Ground-state bootstrap of an anharmonic well in a magnetic field

A spinless particle of unit mass and charge moves in ℝ², with ħ = 1, in a uniform field B = 3 across the plane. H = ½(p − A)² + V, with A = ½B(−y, x) and
  V = −0.5(x² + y²) + (x² + y²)² + x²y² + x.
Bound the ground energy E₀ on both sides.

Bounds, including those on V and trial energies, are rounded outwards (lower ones down, upper ones up). Widths, growth factors and percentages come from the printed numbers.

Expanded,
  H = 0.5p_x² + 0.5p_y² − 1.5xp_y + 1.5yp_x + x⁴ + 3x²y² + y⁴ + 0.625x² + 0.625y² + x.
Means are averaged over the symmetry y → −y with complex conjugation. The equations of motion are
  i[H, x] = p_x + 1.5y
  i[H, y] = p_y − 1.5x
  i[H, p_x] = 1.5p_y − 4x³ − 6xy² − 1.25x − 1
  i[H, p_y] = −1.5p_x − 6x²y − 4y³ − 1.25y
and stationarity gives
  O = y: ⟨p_y⟩ − 1.5⟨x⟩ = 0
  O = p_x: 1.5⟨p_y⟩ − 4⟨x³⟩ − 6⟨xy²⟩ − 1.25⟨x⟩ − 1 = 0
  O = xy: ⟨xp_y⟩ + ⟨yp_x⟩ − 1.5⟨x²⟩ + 1.5⟨y²⟩ = 0
  O = xp_x: ⟨p_x²⟩ + 1.5⟨xp_y⟩ + 1.5⟨yp_x⟩ − 4⟨x⁴⟩ − 6⟨x²y²⟩ − 1.25⟨x²⟩ − ⟨x⟩ = 0
  O = yp_y: ⟨p_y²⟩ − 1.5⟨xp_y⟩ − 1.5⟨yp_x⟩ − 6⟨x²y²⟩ − 4⟨y⁴⟩ − 1.25⟨y²⟩ = 0
No operator lowers the ground energy, so ⟨O†[H, O]⟩ ≥ 0:
  O = x − iy: −⟨xp_y⟩ + ⟨yp_x⟩ + 1.5⟨x²⟩ + 1.5⟨y²⟩ + 1 ≥ 0
  O = p_x + ip_y: −1.5⟨p_x²⟩ − 1.5⟨p_y²⟩ + 4⟨x³p_y⟩ − 6⟨x²yp_x⟩ + 6⟨xy²p_y⟩ − 4⟨y³p_x⟩ + 1.25⟨xp_y⟩ − 1.25⟨yp_x⟩ + ⟨p_y⟩ + 9⟨x²⟩ + 9⟨y²⟩ + 1.25 ≥ 0
  O = p_x − ip_y: 1.5⟨p_x²⟩ + 1.5⟨p_y²⟩ − 4⟨x³p_y⟩ + 6⟨x²yp_x⟩ − 6⟨xy²p_y⟩ + 4⟨y³p_x⟩ − 1.25⟨xp_y⟩ + 1.25⟨yp_x⟩ − ⟨p_y⟩ + 9⟨x²⟩ + 9⟨y²⟩ + 1.25 ≥ 0
  O = p_x − ix: −⟨p_x²⟩ + 1.5⟨xp_y⟩ − 1.5⟨yp_x⟩ − 4⟨x⁴⟩ − 6⟨x²y²⟩ + 4.75⟨x²⟩ + 3⟨y²⟩ − ⟨x⟩ + 1.125 ≥ 0
  O = p_y − iy: −⟨p_y²⟩ + 1.5⟨xp_y⟩ − 1.5⟨yp_x⟩ − 6⟨x²y²⟩ − 4⟨y⁴⟩ + 3⟨x²⟩ + 4.75⟨y²⟩ + 1.125 ≥ 0
Products of x and p are Weyl-ordered.

The lowest Landau level and V ≥ −0.716, which a sum of squares proves, give E₀ ≥ 0.784. With mixed moments, H equals 1.4 + v†Gv, where the positive pivots of G's Gaussian elimination show that it is a sum of squares:
  v = (p_y, ip_x, y², ixy, x², iy, x, 1), G = [0.5, −0.379, 0, 0.144, 0, −0.923, −0.75, 0; −0.379, 0.5, −0.252, 0, −0.252, 0.75, 0.88, 0.229; 0, −0.252, 1, −0.13, 0.993, −0.059, −0.004, −0.579; 0.144, 0, −0.13, 1.014, −0.13, 0.004, −0.056, 0.118; 0, −0.252, 0.993, −0.13, 1, −0.06, 0, −0.578; −0.923, 0.75, −0.059, 0.004, −0.06, 1.783, 1.46, 0.054; −0.75, 0.88, −0.004, −0.056, 0, 1.46, 1.781, 0.176; 0, 0.229, −0.579, 0.118, −0.578, 0.054, 0.176, 0.403], pivots ≈ 0.50, 0.21, 0.70, 0.92, 0.014, 0.0022, 0.0042, 0.020
So E₀ ≥ 1.4.

By themselves, squares O†O with O above weight 2 add nothing, since their leading terms can't cancel. They count in the rows that impose both ⟨O†O⟩ ≥ 0 and ⟨O†[H, O]⟩ ≥ 0. The weights are 1 for x and y and 2 for each momentum. The table has the least and greatest ⟨H⟩ that the constraints allow, for all O up to a weight, from exactly checked semidefinite duals. The width between them is relative to E₀ − min V ≈ 2.37.

constraints | free moments | lower | upper | width | seconds
squares only | 16 | 1.42 | none | — | 0.02
both, weight 2 | 13 | 1.42 | 2.14 | 0.30 | 0.04
both, weight 3 | 27 | 1.6496 | 1.676 | 0.011 | 0.1
both, weight 4 | 43 | 1.652906 | 1.65309 | 7.8×10⁻⁵ | 0.5
both, weight 5 | 70 | 1.65292261 | 1.65292287 | 1.1×10⁻⁷ | 2

A trial state with 46 oscillator states a mode gives E₀ ≤ 1.65292264. With constraints left out at weight 3, each bound's distance from the opposite end of the best interval, [1.65292261, 1.65292264], grows by the factor in brackets:

restriction | lower | upper
momenta appear in no product | 1.615 (×11) | 2.13 (×21)
no O above weight 2 mixes variables | 1.618 (×11) | 1.747 (×4.1)
⟨O†[H, O]⟩ ≥ 0 only to weight 2, stationarity kept | 1.42 (×70) | 2.14 (×21)
⟨O†O⟩ only to weight 2 | 1.42 (×70) | 2.12 (×20)

With ⟨H⟩ at most the trial state's energy, the constraints bound other means, beside uncertified values.

mean of | certified at weight 3 | an optimum with squares only
L = xp_y − yp_x | [0.173, 0.189] | 0.11
x² + y² | [0.5383, 0.5476] | 0.58
x | [−0.349, −0.337] | −0.27
x² − y² | [0.097, 0.109] | 0.038
(x² + y²)² | [0.519, 0.531] | 0.40

The trial states (x + iy)ᵐ exp(−(x² + y²)/4v) have energies
  m = 0: 0.25/v + 1.25v + 9v² ≤ 1.847 at v = 0.22
  m = 1: 0.5/v − 1.5 + 2.5v + 27v² ≤ 2.580 at v = 0.2
At B = 0, weight 3 and a trial state put the ground energy in [1.1204, 1.1276], so the diamagnetic shift is in [0.52532, 0.53253]. Keeping the zero-field state adds B²⟨x² + y²⟩/8 ≈ 0.679, which is 28% above the shift's upper bound. In other fields, at weight 3:

B | E₀ | ⟨xp_y − yp_x⟩
1.5 | [1.263, 1.311] | [0.063, 0.102]
4.5 | [2.189, 2.202] | [0.349, 0.384]
6 | [2.8103, 2.8179] | [0.606, 0.639]